Exactly solvable pieces for the spin-1 Heisenberg model on the maple-leaf lattice with the diameters of its hexagons, J = (2/3, 1, 2/3, 1)

Spins 1 sit on the infinite maple-leaf lattice with the diameters of its hexagons. Its 2D cell has six sites (A1 to A6), and A4(1,1) is A4 shifted by (1,1) cells. Each cell's 18 bonds form four symmetry classes:
class 1, J₁ = 2/3: A1–A3, A1–A6, A2–A4, A2–A5, A3–A6, A4–A5 (making triangles)
class 2, J₂ = 1: A1–A2, A3–A4(1,1), A5–A6(0,−1) (making dimers)
class 3, J₃ = 2/3: A1–A4(1,1), A1–A5, A2–A3(−1,−1), A2–A6, A3–A5(0,1), A4–A6(0,−1) (making hexagons)
class 4, J₄ = 1: A1–A2(1,0), A3–A4(1,2), A5–A6(1,0) (diameters, making dimers)
H = Σ J Sᵢ·Sⱼ counts each bond once, with ħ = 1. Bound the ground-state energy per site, e.

Decimal bounds are rounded outwards (lower ones down, upper ones up). Gaps and percentages come from the printed numbers.

Let cₖ be the mean of ⟨S·S⟩ over class k. The classes have 1, 1/2, 1 and 1/2 bonds per site, so e = (2/3)c₁ + (1/2)c₂ + (2/3)c₃ + (1/2)c₄. An operator inequality on a small piece, averaged over its symmetry copies, constrains c₁, c₂, c₃ and c₄ in any state. Minimizing e under such constraints gives a lower bound. A piece's sites are numbered as listed, and a sum of spins shares its letter with its quantum number.

Single bonds allow −2 ≤ c₁, c₂, c₃, c₄ ≤ 1, so e ≥ −14/3, with the optimum c = (−2, −2, −2, −2).

Stars.
(a) On the four-arm star {A1, A2, A3, A6, A2(1,0)}, K = S₂+S₃+S₄+S₅ and T = S₁+K give S₁·K = (1/2)T(T+1) − (1/2)K(K+1) − 1, with minimum −5 at (K, T) = (4, 3) (next −4 at (3, 2), then −3 at (2, 1)). Its bonds 1–3, 1–4 (class 1), 1–2 (class 2) and 1–5 (class 4) give 2c₁ + c₂ + c₄ ≥ −5, which the last optimum's −8 violates.
(b) The four-arm star {A1, A2, A5, A2(1,0), A4(1,1)} has the levels of (a). Its bonds 1–2 (class 2), 1–3, 1–5 (class 3) and 1–4 (class 4) give c₂ + 2c₃ + c₄ ≥ −5, which the last optimum's −8 violates.
(c) On the six-arm star {A1, A2, A3, A5, A6, A2(1,0), A4(1,1)}, K = S₂+…+S₇ and T = S₁+K give S₁·K = (1/2)T(T+1) − (1/2)K(K+1) − 1, with minimum −7 at (K, T) = (6, 5) (next −6 at (5, 4), then −5 at (4, 3)). Its bonds 1–3, 1–5 (class 1), 1–2 (class 2), 1–4, 1–7 (class 3) and 1–6 (class 4) give 2c₁ + c₂ + 2c₃ + c₄ ≥ −7, which the last optimum's −12 violates.
By (a), (b) and (c), e = (1/6)(2c₁ + c₂ + c₄) + (1/6)(c₂ + 2c₃ + c₄) + (1/6)(2c₁ + c₂ + 2c₃ + c₄) ≥ −5/6 − 5/6 − 7/6 = −17/6, now at c = (−1, −1, −1, −2).

Simplices gain nothing, as c = (−1, −1, −1, −2) still satisfies both inequalities kept for these pieces: c₁ + c₂ + c₃ ≥ −3, from equal weights on the triangle {A1, A2, A5}; and 3c₁ ≥ −3, from equal weights on the triangle {A1, A3, A6}.

Complete multipartite pieces gain nothing, as c = (−1, −1, −1, −2) still satisfies all 5 inequalities kept for these pieces, which aren't listed here.

Pieces with weighted inner bonds.
(d) On the tailed triangle {A1, A2(1,0), A2, A5}, K = S₃+S₄, L = S₂+K and T = S₁+L give 2S₁·L + S₃·S₄ = T(T+1) − L(L+1) + (1/2)K(K+1) − 4, with minimum −7 at (K, L, T) = (1, 2, 1) and (2, 3, 2) (next −6 at (0, 1, 0)). Its bonds 3–4 (class 1), 1–3 (class 2), 1–4 (class 3) and 1–2 (class 4), counted with their weights, give c₁ + 2c₂ + 2c₃ + 2c₄ ≥ −7, which the last optimum's −9 violates.
(e) On the 5-site piece {A1, A2(1,0), A6, A2, A3}, K = S₄+S₅, L = S₃+K, M = S₂+L and T = S₁+M give 2S₁·M + S₃·K = T(T+1) − M(M+1) + (1/2)L(L+1) − (1/2)K(K+1) − 3, with minimum −9 at (K, L, M, T) = (2, 1, 2, 1) and (2, 2, 3, 2) (next −8 at (2, 3, 4, 3)). Its bonds 1–3, 1–5, 3–5 (class 1), 1–4 (class 2), 3–4 (class 3) and 1–2 (class 4), counted with their weights, give 5c₁ + 2c₂ + c₃ + 2c₄ ≥ −9, which the last optimum's −12 violates.
(f) The 5-site piece {A1, A2(1,0), A2, A5, A6} has the levels of (e). Its bonds 1–5, 3–4 (class 1), 1–3 (class 2), 1–4, 3–5 (class 3) and 1–2 (class 4), counted with their weights, give 3c₁ + 2c₂ + 3c₃ + 2c₄ ≥ −9, which the last optimum's −12 violates.
By (d), (e) and (f), e = (1/18)(c₁ + 2c₂ + 2c₃ + 2c₄) + (1/72)(5c₁ + 2c₂ + c₃ + 2c₄) + (13/72)(3c₁ + 2c₂ + 3c₃ + 2c₄) ≥ −7/18 − 1/8 − 13/8 = −77/36, now at c = (−2/3, −1, −2/3, −3/2).

Trial states give upper bounds.
Point the spins in a plane, with A1 at 0°, A2 at 90°, A3 at 120°, A4 at 330°, A5 at 210°, A6 at 240°, and turn them by 120° and 120° per cell along the two axes. Then c₁ = cos 120°, c₂ = cos 90°, c₃ = cos 150° and c₄ = cos 150°, so e ≤ −1.3436.
Put A5 and A6 down and A1, A2, A3 and A4 up, reversing with each step along the first axis. Then 4 of 6, 1 of 3, 6 of 6 and 3 of 3 bonds are antiparallel, so c = (−1/3, 1/3, −1, −1) and e ≤ −11/9 < −1.2222.
On each antiparallel bond, with i up and j down, now apply exp(−2iθ SˣᵢSʸⱼ), and write s = sin θ, u = cos θ. These gates commute, and a partner of spin S shortens a site's mean spin by u^(2S). Summing 2S over a site's partners gives m = 8 (A1, A2) and 10 (A3, A4, A5, A6). With g = uᵐ⁻¹, a gated bond's ⟨S·S⟩ is multiplied by gᵢgⱼ + s(gᵢ + gⱼ), and any other's by u^(2S) for each partner that its ends don't share:
  c₁ = (1/3)u¹⁰ − (1/3)u¹⁶ − (1/3)u¹⁸ − (1/3)su⁷ − su⁹
  c₂ = (1/3)u⁸ + (1/3)u¹² − (1/3)u¹⁸ − (2/3)su⁹
  c₃ = −(2/3)u¹⁶ − (1/3)u¹⁸ − (2/3)su⁷ − (4/3)su⁹
  c₄ = −(1/3)u¹⁴ − (2/3)u¹⁸ − (2/3)su⁷ − (4/3)su⁹
At s = 0.13, c ≈ (−0.43190, 0.24610, −1.10980, −1.10989) and e ≤ −1.4596.

Each row keeps the pieces above it, except in the last column. Gaps run from the exact fractions above to the −1.4596 of the gated state, relative to its magnitude.
pieces added | inequalities kept for these pieces (the strongest for each left side) | e ≥ | gap | e ≥ from these and single bonds
single bonds | 8 | −4.6667 | 220% | −4.6667
stars | 28 | −2.8334 | 94% | −2.8334
simplices | 2 | −2.8334 | 94% | −3.0000
complete multipartite pieces | 5 | −2.8334 | 94% | −3.6667
pieces with weighted inner bonds | 200 | −2.1389 | 47% | −2.1389
The last column also rests on:
  2c₁ + c₂ + c₃ ≥ −6, from equal weights on the square {A1, A3, A6, A4(1,1)} (opposite corners first)
  2c₃ + 2c₄ ≥ −6, from equal weights on the square {A1, A3(0,−1), A2(1,0), A4(1,1)} (opposite corners first)
  for simplices, e = (1/6)c₃ + (1/2)c₄ + (1/2)(c₁ + c₂ + c₃) + (1/18)(3c₁) ≥ −1/3 − 1 − 3/2 − 1/6 = −3
  for complete multipartite pieces, e = (1/6)c₂ + (1/6)c₄ + (1/3)(2c₁ + c₂ + c₃) + (1/6)(2c₃ + 2c₄) ≥ −1/3 − 1/3 − 2 − 1 = −11/3
Of the inequalities kept in all rows together, 225 aren't printed above, as no bound in the table needs them.

So −2.1389 ≤ e ≤ −1.4596. The gated state leaves slack 2.6209 in (d), 4.0031 in (e) and 2.6473 in (f). Multiplied by 1/18, 1/72 and 13/72, that is 21.4%, 8.2% and 70.4% of the gap of 0.6793.